Sturm sequences for a spin-1 condensate of ten atoms

Three boson modes hold 10 atoms with n₊ = n₋, and H = Un₀n₊ + δn₊ + g(a₊†a₋†a₀² + h.c.). Enclose the two lowest levels E₀ and E₁ for
  (a) U = 2, δ = 2, g = 1
  (b) U = 1, δ = −1, g = 2
  (c) U = 1, δ = −1, g = 1
  (d) U = 3, δ = −6, g = 1

Bounds are rounded outwards (lower ones down, upper ones up), and square roots are rounded up. Percentages come from the rounded numbers as printed, and are rounded up.

(a) In the states with n₊ = k, for k = 0 to 5, H is tridiagonal, and the squared element from k to k + 1 is cₖ = g²(k + 1)²(10 − 2k)(9 − 2k). The diagonal is d = (0, 18, 28, 30, 24, 10), and c = (90, 224, 270, 192, 50). With √c ≤ (9.5, 15, 16.5, 13.9, 7.1), Gershgorin gives E₀ ≥ −9.5. Gaussian elimination writes H − E as a sum of squares, weighted by the pivots q₀ = d₀ − E and qₖ₊₁ = dₖ₊₁ − E − cₖ/qₖ. By Sylvester's law of inertia, as many are negative as there are levels below E. They are exact fractions, shown rounded:
E | pivots (rounded) | levels below E
−6.1 | 6.10, 9.35, 10.13, 9.45, 9.79, 10.99 | 0
−6 | 6.00, 9.00, 9.11, 6.37, −0.16, 326.71 | 1
2.9 | −2.90, 46.13, 20.24, 13.76, 7.15, 0.11 | 1
3 | −3.00, 45.00, 20.02, 13.51, 6.79, −0.36 | 2
So −6.1 < E₀ < −6 and 2.9 < E₁ < 3. E₁ − E₀ is 9 to within 1.2%.

(b) The diagonal is d = (0, 7, 10, 9, 4, −5), and c = (360, 896, 1080, 768, 200). With √c ≤ (19, 30, 32.9, 27.8, 14.2), Gershgorin gives E₀ ≥ −52.9.
E | pivots (rounded) | levels below E
−43.3 | 43.30, 41.99, 31.96, 18.51, 5.80, 3.83 | 0
−43.2 | 43.20, 41.87, 31.80, 18.24, 5.09, −1.12 | 1
−21.7 | 21.70, 12.11, −42.29, 56.24, 12.04, 0.09 | 1
−21.6 | 21.60, 11.93, −43.48, 55.44, 11.75, −0.43 | 2
So −43.3 < E₀ < −43.2 and −21.7 < E₁ < −21.6. E₁ − E₀ is 21.6 to within 0.5%.

(c) The diagonal is d = (0, 7, 10, 9, 4, −5), and c = (90, 224, 270, 192, 50). With √c ≤ (9.5, 15, 16.5, 13.9, 7.1), Gershgorin gives E₀ ≥ −21.5.
E | pivots (rounded) | levels below E
−17.9 | 17.90, 19.87, 16.63, 10.66, 3.89, 0.05 | 0
−17.8 | 17.80, 19.74, 16.45, 10.39, 3.32, −2.25 | 1
−10 | 10.00, 8.00, −8.00, 52.75, 10.36, 0.17 | 1
−9.9 | 9.90, 7.81, −8.78, 49.64, 10.03, −0.08 | 2
So −17.9 < E₀ < −17.8 and −10 < E₁ < −9.9. E₁ − E₀ is 7.9 to within 1.3%.

(d) The diagonal is d = (0, 18, 24, 18, 0, −30), and c = (90, 224, 270, 192, 50). With √c ≤ (9.5, 15, 16.5, 13.9, 7.1), Gershgorin gives E₀ ≥ −37.1.
E | pivots (rounded) | levels below E
−31.9 | 31.90, 47.08, 51.14, 44.62, 27.60, 0.09 | 0
−31.8 | 31.80, 46.97, 51.03, 44.51, 27.49, −0.02 | 1
−9.9 | 9.90, 18.81, 21.99, 15.62, −2.39, 0.82 | 1
−9.8 | 9.80, 18.62, 21.77, 15.40, −2.67, −1.48 | 2
So −31.9 < E₀ < −31.8 and −9.9 < E₁ < −9.8. E₁ − E₀ is 22 to within 0.5%.